Testing 15 moments of five fermion modes

The c are fermion operators, and n = c†c. Does any state have these means?
  (a) ⟨n₁⟩ = 0.2, ⟨n₂⟩ = 0.3, ⟨n₁n₂⟩ = 0.02, ⟨n₁n₃⟩ = 0.18, ⟨n₁n₄⟩ = 0.18, ⟨n₁n₅⟩ = 0.02, ⟨n₂n₃⟩ = 0.28, ⟨n₂n₄⟩ = 0.12, ⟨n₂n₅⟩ = 0.18, ⟨c†₁c₂⟩ = −0.22, ⟨n₁c†₃c₄⟩ = −0.12, ⟨n₂c†₃c₄⟩ = −0.04, ⟨n₄c†₁c₂⟩ = −0.04, ⟨c†₁c†₄c₃c₂⟩ = −0.12, ⟨c†₁c†₅c₄c₂⟩ = −0.02
  (b) ⟨n₁⟩ = 0.6, ⟨n₂⟩ = 0.4, ⟨n₁n₂⟩ = 0.36, ⟨n₁n₃⟩ = 0.36, ⟨n₁n₄⟩ = 0.24, ⟨n₁n₅⟩ = 0.24, ⟨n₂n₃⟩ = 0.2, ⟨n₂n₄⟩ = 0.04, ⟨n₂n₅⟩ = 0.2, ⟨c†₁c₂⟩ = −0.04, ⟨n₁c†₃c₄⟩ = 0.04, ⟨n₂c†₃c₄⟩ = 0.08, ⟨n₄c†₁c₂⟩ = 0, ⟨c†₁c†₄c₃c₂⟩ = 0.04, ⟨c†₁c†₅c₄c₂⟩ = 0
  (c) ⟨n₁⟩ = 0.84, ⟨n₂⟩ = 0.58, ⟨n₁n₂⟩ = 0.1, ⟨n₁n₃⟩ = 0.32, ⟨n₁n₄⟩ = 0.02, ⟨n₁n₅⟩ = 0.14, ⟨n₂n₃⟩ = 0.48, ⟨n₂n₄⟩ = 0.36, ⟨n₂n₅⟩ = 0.42, ⟨c†₁c₂⟩ = −0.34, ⟨n₁c†₃c₄⟩ = 0.2, ⟨n₂c†₃c₄⟩ = 0.46, ⟨n₄c†₁c₂⟩ = −0.16, ⟨c†₁c†₄c₃c₂⟩ = 0.2, ⟨c†₁c†₅c₄c₂⟩ = 0.34
  (d) ⟨n₁⟩ = 0.28, ⟨n₂⟩ = 0.24, ⟨n₁n₂⟩ = 0.04, ⟨n₁n₃⟩ = 0.04, ⟨n₁n₄⟩ = 0.16, ⟨n₁n₅⟩ = 0.24, ⟨n₂n₃⟩ = 0.16, ⟨n₂n₄⟩ = 0.04, ⟨n₂n₅⟩ = 0.2, ⟨c†₁c₂⟩ = −0.16, ⟨n₁c†₃c₄⟩ = −0.18, ⟨n₂c†₃c₄⟩ = −0.08, ⟨n₄c†₁c₂⟩ = −0.28, ⟨c†₁c†₄c₃c₂⟩ = 0.26, ⟨c†₁c†₅c₄c₂⟩ = −0.04

(a) For A = x₁·c†₁c₃c₂ + x₂·c†₁c₄c₂ + x₃·c†₂c₅c₁ + x₄·n₂c₄ with real x, every state has ⟨A†A + AA†⟩ = xᵀMx ≥ 0 (the T2 condition). Here Mᵢⱼ is the real part of ⟨Oᵢ†Oⱼ + OⱼOᵢ†⟩, for the operators O in A. The given means are real, so the adjoint of each operator has the same mean:
  M₁₁ = ⟨n₁⟩ − ⟨n₁n₂⟩ − ⟨n₁n₃⟩ + ⟨n₂n₃⟩; M₁₂ = −⟨n₁c†₃c₄⟩ + ⟨n₂c†₃c₄⟩; M₁₃ = 0; M₁₄ = ⟨c†₁c†₄c₃c₂⟩
  M₂₂ = ⟨n₁⟩ − ⟨n₁n₂⟩ − ⟨n₁n₄⟩ + ⟨n₂n₄⟩; M₂₃ = 0; M₂₄ = −⟨c†₁c₂⟩ + ⟨n₄c†₁c₂⟩
  M₃₃ = ⟨n₂⟩ − ⟨n₁n₂⟩ + ⟨n₁n₅⟩ − ⟨n₂n₅⟩; M₃₄ = −⟨c†₁c†₅c₄c₂⟩
  M₄₄ = ⟨n₂⟩
With the given numbers, M = [[0.28, 0.08, 0, −0.12], [0.08, 0.12, 0, 0.18], [0, 0, 0.12, 0.02], [−0.12, 0.18, 0.02, 0.3]]. No principal 2 × 2 minor is negative. Completing squares,
  50xᵀMx = (1/6)(6x₃ + x₄)² + (1/6)(4x₁ + 6x₂ + 9x₄)² + (4/3)(−9x₁ + x₄)² − (290/3)x₁².

The squared forms are independent, so a negative coefficient makes xᵀMx negative for some x, and no state has these means. For example, A = n₂c₄ + c†₁c₃c₂ − c†₁c₄c₂ demands 2⟨n₁⟩ + ⟨n₂⟩ + 2⟨c†₁c₂⟩ − 2⟨n₁n₂⟩ − ⟨n₁n₃⟩ − ⟨n₁n₄⟩ + ⟨n₂n₃⟩ + ⟨n₂n₄⟩ + 2⟨n₁c†₃c₄⟩ − 2⟨n₂c†₃c₄⟩ − 2⟨n₄c†₁c₂⟩ + 2⟨c†₁c†₄c₃c₂⟩ ≥ 0, but 2·0.2 + 0.3 + 2·(−0.22) − 2·0.02 − 0.18 − 0.18 + 0.28 + 0.12 + 2·(−0.12) − 2·(−0.04) − 2·(−0.04) + 2·(−0.12) = −0.06.

(b) With the given numbers, M = [[0.08, 0.04, 0, 0.04], [0.04, 0.04, 0, 0.04], [0, 0, 0.08, 0], [0.04, 0.04, 0, 0.4]]. Completing squares,
  25xᵀMx = 2x₃² + (x₁ + x₂ + x₄)² + x₁² + 9x₄².

No square has a negative coefficient, which proves nothing by itself. But the means are those of −2|11100⟩ − |11010⟩ − 2|11001⟩ − 2|10110⟩ + |10101⟩ − |10011⟩ − |01101⟩ + 3|00111⟩ (created in the order of the modes), of squared norm 25.

(c) With the given numbers, M = [[0.9, 0.26, 0, 0.2], [0.26, 1.08, 0, 0.18], [0, 0, 0.2, −0.34], [0.2, 0.18, −0.34, 0.58]]. Completing squares,
  50xᵀMx = (1/10)(10x₃ − 17x₄)² + (1/10)(100x₁ + 90x₂ + x₄)² − (1/756)(887x₁ + 756x₂)² + (64789/756)x₁².

No state has these means: A = −3n₂c₄ + c†₁c₃c₂ − 4c†₂c₅c₁ demands ⟨n₁⟩ + 25⟨n₂⟩ − 17⟨n₁n₂⟩ − ⟨n₁n₃⟩ + 16⟨n₁n₅⟩ + ⟨n₂n₃⟩ − 16⟨n₂n₅⟩ − 6⟨c†₁c†₄c₃c₂⟩ − 24⟨c†₁c†₅c₄c₂⟩ ≥ 0, but 0.84 + 25·0.58 − 17·0.1 − 0.32 + 16·0.14 + 0.48 − 16·0.42 − 6·0.2 − 24·0.34 = −0.04.

(d) With the given numbers, M = [[0.36, 0.1, 0, 0.26], [0.1, 0.12, 0, −0.12], [0, 0, 0.24, 0.04], [0.26, −0.12, 0.04, 0.24]]. Completing squares,
  50xᵀMx = (1/3)(6x₃ + x₄)² + (1/6)(5x₁ + 6x₂ − 6x₄)² + (1/51)(54x₁ + 17x₄)² − (4421/102)x₁².

No state has these means: A = −n₂c₄ + c†₁c₃c₂ − c†₁c₄c₂ demands 2⟨n₁⟩ + ⟨n₂⟩ − 2⟨c†₁c₂⟩ − 2⟨n₁n₂⟩ − ⟨n₁n₃⟩ − ⟨n₁n₄⟩ + ⟨n₂n₃⟩ + ⟨n₂n₄⟩ + 2⟨n₁c†₃c₄⟩ − 2⟨n₂c†₃c₄⟩ + 2⟨n₄c†₁c₂⟩ − 2⟨c†₁c†₄c₃c₂⟩ ≥ 0, but 2·0.28 + 0.24 − 2·(−0.16) − 2·0.04 − 0.04 − 0.16 + 0.16 + 0.04 + 2·(−0.18) − 2·(−0.08) + 2·(−0.28) − 2·0.26 = −0.24.